A particle in a heptomino with two partitions

A B ·
C D ·
E F G

A to G are unit squares. Walls of zero thickness stand between A and B and between D and F. Bound the lowest eigenvalue λ of the continuum −∇² in the lettered region, with ψ = 0 on its walls. Which shared edges matter most to the lower bound?

Bounds are rounded outwards (lower ones down, upper ones up). Gaps, losses and percentages come from the printed bounds.

Enlarging the region lowers λ, so the enclosing 3×3 box gives λ ≥ π²(1/9 + 1/9) ≥ 2.193. Rounding it into a disc of the same area 7 also lowers it (Faber–Krahn), so λ ≥ 2.4048²π/7 ≥ 2.595. Along a wall-to-wall chord of length ℓ, the kinetic energy is at least π²/ℓ² per unit probability. Summed over the axis-parallel chords through a point, 1/ℓ² is 1/9 + 1/9 = 2/9 in E; 1/9 + 1/4 = 13/36 in C; 1/4 + 1/4 = 1/2 in D; 1/9 + 1 = 10/9 in A, F and G; 1/4 + 1 = 5/4 in B. So λ ≥ 2π²/9 ≥ 2.193.

The inscribed 1×3 rectangle ACE gives λ ≤ 10π²/9 ≤ 10.97. A better trial state mixes the normalized ground states of four rectangles, each extended by zero: u₁ on ACE (1×3, level 10.97), u₂ on EFG (3×1, level 10.97), u₃ on BD (1×2, level 12.34) and u₄ on CD (2×1, level 12.34). Where they overlap, (∫uᵢuⱼ, ∫∇uᵢ·∇uⱼ) is (0.128, 0.282) for u₁u₂; (0.429, 1.54) for u₁u₄; (0.360, 1.78) for u₃u₄. These are rounded to the safe side, and ψ = 10u₁ + 4u₂ + 3u₃ + 8u₄ has ∫ψ² ≥ 285.16 and ∫|∇ψ|² ≤ 2527.74, so λ ≤ 8.865.

Hersch's method gives each shared edge its own number p, and adds p∫ψ² over that edge to the energy on one side and −p∫ψ² on the other, which changes nothing in total. Each square then separates into intervals with these Robin coefficients at their ends (∞ at walls), and λ is at least the lowest square's level. The table gives each interval's two coefficients and its ground state, with rounded constants and coordinates measured within the square, and adds up the exact levels, each rounded down.

square | x ends: ground state | y ends: ground state | level ≥
A | (∞, ∞): sin(πx) | (−2, ∞): sinh(1.92(1−y)) | 9.86 − 3.67 = 6.19
B | (∞, ∞): sin(πx) | (−2, ∞): sinh(1.92(1−y)) | 9.86 − 3.67 = 6.19
C | (∞, 0.8): sin(1.96x) | (0.8, 2): cos(1.45y − 0.50) | 3.83 + 2.09 = 5.92
D | (−0.8, ∞): sin(0.759(1−x)) | (∞, 2): sin(2.29y) | 0.57 + 5.23 = 5.80
E | (∞, 2): sin(2.29x) | (∞, −0.8): sin(0.759y) | 5.23 + 0.57 = 5.80
F | (−2, 2): exp(−2x) | (∞, ∞): sin(πy) | −4.00 + 9.86 = 5.86
G | (−2, ∞): sinh(1.92(1−x)) | (∞, ∞): sin(πy) | −3.67 + 9.86 = 6.19

Hence λ ≥ 5.80, set by D and E. Subdividing tightens this. Each row below uses the optimal p on its grid for the lower bound, and Rayleigh–Ritz with piecewise biquadratic functions for the upper one. Graded parts grow as 1:3:5:… from both ends.

parts per side | numbers p | functions | lower | upper | gap/upper | time
1 | 6 | 13 | 5.90 | 7.62 | 23% | 8 ms
2 equal | 40 | 81 | 6.20 | 7.34 | 16% | 10 ms
4 equal | 192 | 385 | 6.53 | 7.19 | 9.2% | 30 ms
8 equal | 832 | 1665 | 6.76 | 7.12 | 5.1% | 90 ms
8 graded | 832 | 1665 | 6.91 | 7.06 | 2.1% | 80 ms
16 graded | 3456 | 6913 | 6.997 | 7.045 | 0.68% | 0.5 s

The certificate's 5.80 closes 72% of the gap between Faber–Krahn's 2.595 and the upper bound 7.045.

The undivided squares give 5.909 with optimal p. Here one edge at a time is held at p = 0, a plain Neumann cut, and the others are re-optimized.

edge | size of its best p | λ ≥ | loss
B–D | 2.07 | 4.961 | 0.948
C–D | 0.79 | 4.981 | 0.928
A–C | 2.07 | 5.076 | 0.833
E–F | 1.99 | 5.215 | 0.694
C–E | 0.76 | 5.356 | 0.553
F–G | 2.07 | 5.897 | 0.012